Pairing of 34 active spin-½ atoms in shells of a circular trap: quasi-spin bounds

Above six frozen levels, the model keeps four levels at ε = 0, 1, 2, 3 (in model units), with room for Ω = 7, 8, 9, 10 time-reversed pairs. All 34 spin-½ atoms are paired (seniority 0). With p_j pairs in level j, and S₊ = Σ S_j₊ creating a pair in any state,
H = 2 p₂ + 4 p₃ + 6 p₄ − G S₊S₋, G = 0.25.
Bound the lowest energy E in this sector.

Bounds are rounded outwards (lower ones down, upper ones up), and the terms that go into them to the safe side. Gaps come from the printed numbers, unless stated otherwise.

The levels are quasi-spins 7/2, 4, 9/2, 5, with S_j₊S_j₋ = p_j(Ω_j − p_j + 1). The Fermi sea p = (7, 8, 2, 0) gives E ≤ 24 − 0.25·(7·1 + 8·1 + 2·8) = 16.25. The total quasi-spin is ≤ 17, so its Casimir gives S₊S₋ ≤ 17·18 = 306 and E ≥ 24 − 0.25·306 = −52.5. The state φ that attains 306 fills each level to 1/2, and has energy (1/2)·112 − 76.5 ≤ −20.5.

Pair vibrations (RPA). Close the lowest two levels, with 15 pairs and energy 16. Let b = S_j₋/√Ω_j above and S_j₊/√Ω_j below. Then b†b is at most the number of excitations and [b, b†] ≤ 1, so Bogoliubov's sum of squares for true bosons, if stable, still bounds H from below. Give the bosons the coupling 0.043, and bound the other 0.207 of G by the Casimir. The modes solve
7/z + 8/(z − 2) + 9/(4 − z) + 10/(6 − z) = 1/0.043.
At z = 3.14 the left side is at most 2.23 + 7.02 + 10.47 + 3.50 < 1/0.043, so this chemical potential is stable, and the roots below that are ≤ 0.3 and 2.79. Their shifts from the closed levels give the zero-point energy, and the two extra pairs count at the chemical potential, so E ≥ 16 + 2·3.14 − (0.3 − 0) − (2.79 − 2) − 0.207·306 ≥ −42.2.

Cauchy–Schwarz. Here the hole ordering S₊S₋ = S₋S₊ does better. With weights w = 0.19, 0.24, 0.28, 0.29 of sum 1, S₋S₊ ≤ Σ S_j₋S_j₊/w_j, so H ≥ Σ f_j(p_j) with convex f_j:
f₁ = −(0.25/0.19)(p + 1)(7 − p), increments −6.6, −3.9, −1.3, 1.3, 3.9, 6.6, 9.2
f₂ = 2 p − (0.25/0.24)(p + 1)(8 − p), increments −4.3, −2.2, −0.1, 2.0, 4.1, 6.2, 8.3, 10.3
f₃ = 4 p − (0.25/0.28)(p + 1)(9 − p), increments −2.3, −0.5, 1.3, 3.1, …, 12.0
f₄ = 6 p − (0.25/0.29)(p + 1)(10 − p), increments −0.9, 0.8, 2.6, 4.3, …, 14.6
The 17 smallest increments end at 4.1 (next: 4.3) and give p = (5, 5, 4, 3), so E ≥ −15.79 − 8.75 − 6.33 − 6.14 ≥ −37.1.

Barta. No off-diagonal element of H is positive, so E is at least the least local energy Hψ/ψ of any ψ > 0. With the amplitude Π x_j^p_j on each placement of the 17 pairs, Hψ/ψ = Σ 2ε_j p_j − G[17 + (Σ p_j/x_j)(Σ (Ω_j − p_j) x_j)]. For x = 1, 0.878, 0.671, 0.535, the five lowest of the 552 fillings p and the highest are
(7, 8, 2, 0): 24 − 0.25·(17 + 19.093·10.047) ≥ −28.21
(7, 0, 9, 1): 42 − 0.25·(17 + 22.282·11.839) ≥ −28.20
(7, 1, 9, 0): 38 − 0.25·(17 + 21.5518·11.496) ≥ −28.19
(7, 0, 0, 10): 60 − 0.25·(17 + 25.692·13.063) ≥ −28.16
(0, 0, 7, 10): 88 − 0.25·(17 + 29.124·15.366) ≥ −28.13
(0, 8, 6, 3): 58 − 0.25·(17 + 23.661·12.758) ≥ −21.72
So E ≥ −28.21.

Two-level pieces. Write H as a sum of three pieces, each with one step of the spectrum and a share of G, so that E is at least the sum of their minima. With q pairs above level k, a piece is tridiagonal in q, for two quasi-spins that Perron–Frobenius makes maximal.
k | piece | quasi-spins | q | lowest ≥
1 | 2 q − 0.07 S₊S₋ | 7/2, 27/2 | 10 to 17 | 3.33
2 | 2 q − 0.095 S₊S₋ | 15/2, 19/2 | 2 to 17 | −12.75
3 | 2 q − 0.085 S₊S₋ | 12, 5 | 0 to 10 | −18.47
Piece 1 has diagonal (6.91, 8.07, 9.51, 11.23, 13.23, 15.51, 18.07, 20.91) and off-diagonal −0.07·(√1309, 48, √2925, 56, √2925, 48, √1309). Shifted by −3.33, its pivots are 3.58, 2.95, 2.35, 1.80, 1.38, 1.79, 8.42, 17 > 0.
Summing all three, E ≥ −27.89.

The projected BCS state (S₁₊ + 0.79 S₂₊ + 0.62 S₃₊ + 0.49 S₄₊)¹⁷|0⟩/17! has a squared norm of about 12661, the t¹⁷ coefficient of (1 + t)⁷ (1 + 0.6241 t)⁸ (1 + 0.3844 t)⁹ (1 + 0.2401 t)¹⁰. It has ⟨p⟩ ≈ 4.85, 4.64, 4.11, 3.41 and, from unrounded values, Σ 2ε_j⟨p_j⟩ ≤ 46.1435 and ⟨S₊S₋⟩ ≥ 286.5591, so E ≤ 46.1435 − 0.25·286.5591 ≤ −25.496. Barta's least and greatest local energies Hψ/ψ for a converged ψ > 0 (552 components, 20 ms) give −25.499 ≤ E ≤ −25.498, with ⟨p⟩ ≈ 4.84, 4.65, 4.11, 3.40. That upper bound is a gain of 41.748 on the sea, of which this projected state misses 0.0048%.

The column G = 0.25 gives the gap from each lower bound above to −25.498, as a share of that gain. The other two use their own gains, and retuned, unrounded bounds.
method | G = 0.0625 | G = 0.25 | G = 1 | time
Casimir | 751% | 65% | 13% | <1 ms
bosons | 237% | 40% | 8.3% | 60 ms
Cauchy–Schwarz | 119% | 28% | 20% | 50 ms
Barta | 137% | 6.5% | 0.34% | 30 ms
two-level pieces | 149% | 5.7% | 0.26% | 20 ms